A sum of squares for the transverse-field Ising model on an open chain of seven sites

Each site has a spin ½ with Pauli matrices X, Y, Z, and a string is a product of these. Enclose the lowest eigenvalue E₀ of
  (a) H = −Z₁Z₂ + 3Z₂Z₃ + 2Z₃Z₄ + 2Z₄Z₅ + 3Z₅Z₆ − Z₆Z₇ − 4X₁ − 2X₂ − 4X₃ − X₄ − 4X₅ − 2X₆ − 4X₇
  (b) H = −Z₁Z₂ − 2Z₂Z₃ − Z₃Z₄ − Z₄Z₅ − 2Z₅Z₆ − Z₆Z₇ − X₁ − 5X₂ − X₃ − 5X₄ − X₅ − 5X₆ − X₇

Bounds are rounded outwards (lower ones down, upper ones up). Unless stated otherwise, percentages come from the rounded numbers as printed.

(a) Giving each term its own lowest eigenvalue, E₀ ≥ −33. The aim is to write the energy as a constant plus squares A†A, whose means cannot be negative. H is unchanged by the site permutation (1 7)(2 6)(3 5). Average the ground state over the group that this generates, and write ≃ between operators that then have equal means. Then H ≃ −2Z₁Z₂ + 6Z₂Z₃ + 4Z₃Z₄ − 8X₁ − 4X₂ − 8X₃ − X₄. In A†A, two strings with real coefficients leave a cross term only if they commute, and a relative factor i reverses that. Take
  A₁ = 8 + 4Z₄Z₅ − X₄ − 6X₅ + 2iZ₅Y₆
    A₁†A₁ = 121 + 64Z₄Z₅ − 16X₄ − 96X₅ + 12X₄X₅ − 24Y₅Y₆ ≃ 121 + 64Z₃Z₄ − 16X₄ − 96X₃ + 12X₃X₄ − 24Y₂Y₃
  A₂ = 5X₃ − 3X₄ − 4iZ₂Y₃
    A₂†A₂ = 50 − 30X₃X₄ + 40Z₂Z₃
  A₃ = 4 − Z₆Z₇ − 4X₇
    A₃² = 33 − 8Z₆Z₇ − 32X₇ ≃ 33 − 8Z₁Z₂ − 32X₁
  A₄ = 4Z₅ + 5Z₆ − 2iY₅ − 3iY₆
    A₄†A₄ = 54 + 40Z₅Z₆ − 16X₅ − 30X₆ + 12Y₅Y₆ ≃ 54 + 40Z₂Z₃ − 16X₃ − 30X₂ + 12Y₂Y₃
Let W = 5A₁†A₁ + 2A₂†A₂ + 20A₃² + 10A₄†A₄, and compare it with the energy term by term:
operator | coefficient in W | in 80H
Z₁Z₂ | 20·(−8) = −160 | −160
Z₂Z₃ | 2·40 + 10·40 = 480 | 480
Z₃Z₄ | 5·64 = 320 | 320
X₁ | 20·(−32) = −640 | −640
X₂ | 10·(−30) = −300 | −320
X₃ | 5·(−96) + 10·(−16) = −640 | −640
X₄ | 5·(−16) = −80 | −80
X₃X₄ | 5·12 + 2·(−30) = 0 | 0
Y₂Y₃ | 5·(−24) + 10·12 = 0 | 0
1 | 5·121 + 2·50 + 20·33 + 10·54 = 1905 | 0
So 80H ≃ W − 1905 − 20X₂. As ⟨W⟩ ≥ 0 and no string's mean exceeds 1 in size, E₀ ≥ (−1905 − 20)/80 = −385/16 = −24.0625.

For an upper bound, start from the state with X₁ = X₂ = X₃ = X₄ = X₅ = X₆ = X₇ = 1. With c = cos θ and s = sin θ, U = exp(iθG/2) has U†PU = cP + i·sPG if P anticommutes with G. Apply U in turn for
  G = Y₅Z₆, c₁ = 15/17, s₁ = −8/17
  G = Y₂Z₃, c₂ = 15/17, s₂ = −8/17
  G = Z₃Y₄, c₃ = 12/13, s₃ = −5/13
  G = Y₄Z₅, c₄ = 12/13, s₄ = −5/13
Only products of the fixed strings have nonzero means in the starting state, so ⟨Z₁Z₂⟩ = ⟨Z₆Z₇⟩ = 0, ⟨Z₂Z₃⟩ = s₂ = −8/17, ⟨Z₃Z₄⟩ = s₃c₄ = −60/169, ⟨Z₄Z₅⟩ = c₃s₄ = −60/169, ⟨Z₅Z₆⟩ = s₁ = −8/17, ⟨X₁⟩ = ⟨X₇⟩ = 1, ⟨X₂⟩ = c₂ = 15/17, ⟨X₃⟩ = c₂c₃ = 180/221, ⟨X₄⟩ = c₃c₄ = 144/169, ⟨X₅⟩ = c₁c₄ = 180/221, ⟨X₆⟩ = c₁ = 15/17. This gives ⟨H⟩ = 3·(−8/17) + 2·(−60/169) + 2·(−60/169) + 3·(−8/17) − 4 − 2·(15/17) − 4·(180/221) − 144/169 − 4·(180/221) − 2·(15/17) − 4 ≤ −23.1409.

Hence −24.0625 ≤ E₀ ≤ −23.1409, a gap of 4.0% of the trial energy's depth below the spectrum's mean (at 0). Numerically (uncertified) E₀ ≈ −23.6073, so the upper bound has 51% of the slack. Of the unrounded lower bound's slack in the ground state, in shares rounded to add up, the squares in turn hold 29%, 44%, 5%, 12%, and the leftover terms 10%.

(b) Term by term, E₀ ≥ −27. Average as before. Then H ≃ −2Z₁Z₂ − 4Z₂Z₃ − 2Z₃Z₄ − 2X₁ − 10X₂ − 2X₃ − 5X₄. Take
  A₁ = 5 − Z₃Z₄ − Z₄Z₅ − 5X₄
    A₁² = 52 − 10Z₃Z₄ − 10Z₄Z₅ − 50X₄ + 2Z₃Z₅ ≃ 52 − 20Z₃Z₄ − 50X₄ + 2Z₃Z₅
  A₂ = 10 − 9X₃ − 3Z₁Z₃ − Z₃Z₅
    A₂² = 191 − 180X₃ − 60Z₁Z₃ − 20Z₃Z₅ + 6Z₁Z₅
  A₃ = 2Z₅ − 6Z₆ + Z₇ + 5iY₆
    A₃†A₃ = 66 − 24Z₅Z₆ + 4Z₅Z₇ − 12Z₆Z₇ − 60X₆ ≃ 66 − 24Z₂Z₃ + 4Z₁Z₃ − 12Z₁Z₂ − 60X₂
Let W = 9A₁² + A₂² + 15A₃†A₃:
operator | in W | in 90H
Z₁Z₂ | 15·(−12) = −180 | −180
Z₂Z₃ | 15·(−24) = −360 | −360
Z₃Z₄ | 9·(−20) = −180 | −180
X₁ | 0 | −180
X₂ | 15·(−60) = −900 | −900
X₃ | −180 | −180
X₄ | 9·(−50) = −450 | −450
Z₃Z₅ | 9·2 − 20 = −2 | 0
Z₁Z₃ | −60 + 15·4 = 0 | 0
Z₁Z₅ | 6 | 0
1 | 9·52 + 191 + 15·66 = 1649 | 0
So 90H ≃ W − 1649 − 180X₁ + 2Z₃Z₅ − 6Z₁Z₅. Thus E₀ ≥ (−1649 − 180 − 2 − 6)/90 = −1837/90 ≥ −20.4112.

For an upper bound, take these blocks side by side (unnormalized, with Z = 1 on ↑):
  5|↑↑↑⟩ + 3|↑↑↓⟩ + 3|↑↓↑⟩ + 4|↑↓↓⟩ + 4|↓↑↑⟩ + 3|↓↑↓⟩ + 3|↓↓↑⟩ + 5|↓↓↓⟩ on sites 1, 2 and 3, with ⟨X₁⟩ = 58/59, ⟨X₂⟩ = ⟨X₃⟩ = 54/59, ⟨Z₃⟩ = 0, ⟨Z₁Z₂⟩ = 9/59, ⟨Z₂Z₃⟩ = 23/59
  |↑⟩ + |↓⟩ on site 4, with ⟨X₄⟩ = 1, ⟨Z₄⟩ = 0
  5|↑↑↑⟩ + 4|↑↑↓⟩ + 3|↑↓↑⟩ + 3|↑↓↓⟩ + 3|↓↑↑⟩ + 3|↓↑↓⟩ + 4|↓↓↑⟩ + 5|↓↓↓⟩ on sites 5, 6 and 7, with ⟨X₅⟩ = ⟨X₆⟩ = 54/59, ⟨Z₅⟩ = 0, ⟨X₇⟩ = 58/59, ⟨Z₅Z₆⟩ = 23/59, ⟨Z₆Z₇⟩ = 9/59
A term's mean is the product of its parts' means in the blocks. This gives ⟨H⟩ = −9/59 − 2·(23/59) − 2·(23/59) − 9/59 − 58/59 − 5·(54/59) − 54/59 − 5 − 54/59 − 5·(54/59) − 58/59 = −1169/59 ≤ −19.8135.

Hence −20.4112 ≤ E₀ ≤ −19.8135, a gap of 3.0% of the trial energy's depth below the spectrum's mean (at 0). Numerically E₀ ≈ −20.0303, so the lower bound has 64% of the slack. The squares hold 3%, 38%, 20%, and the leftover terms 39%.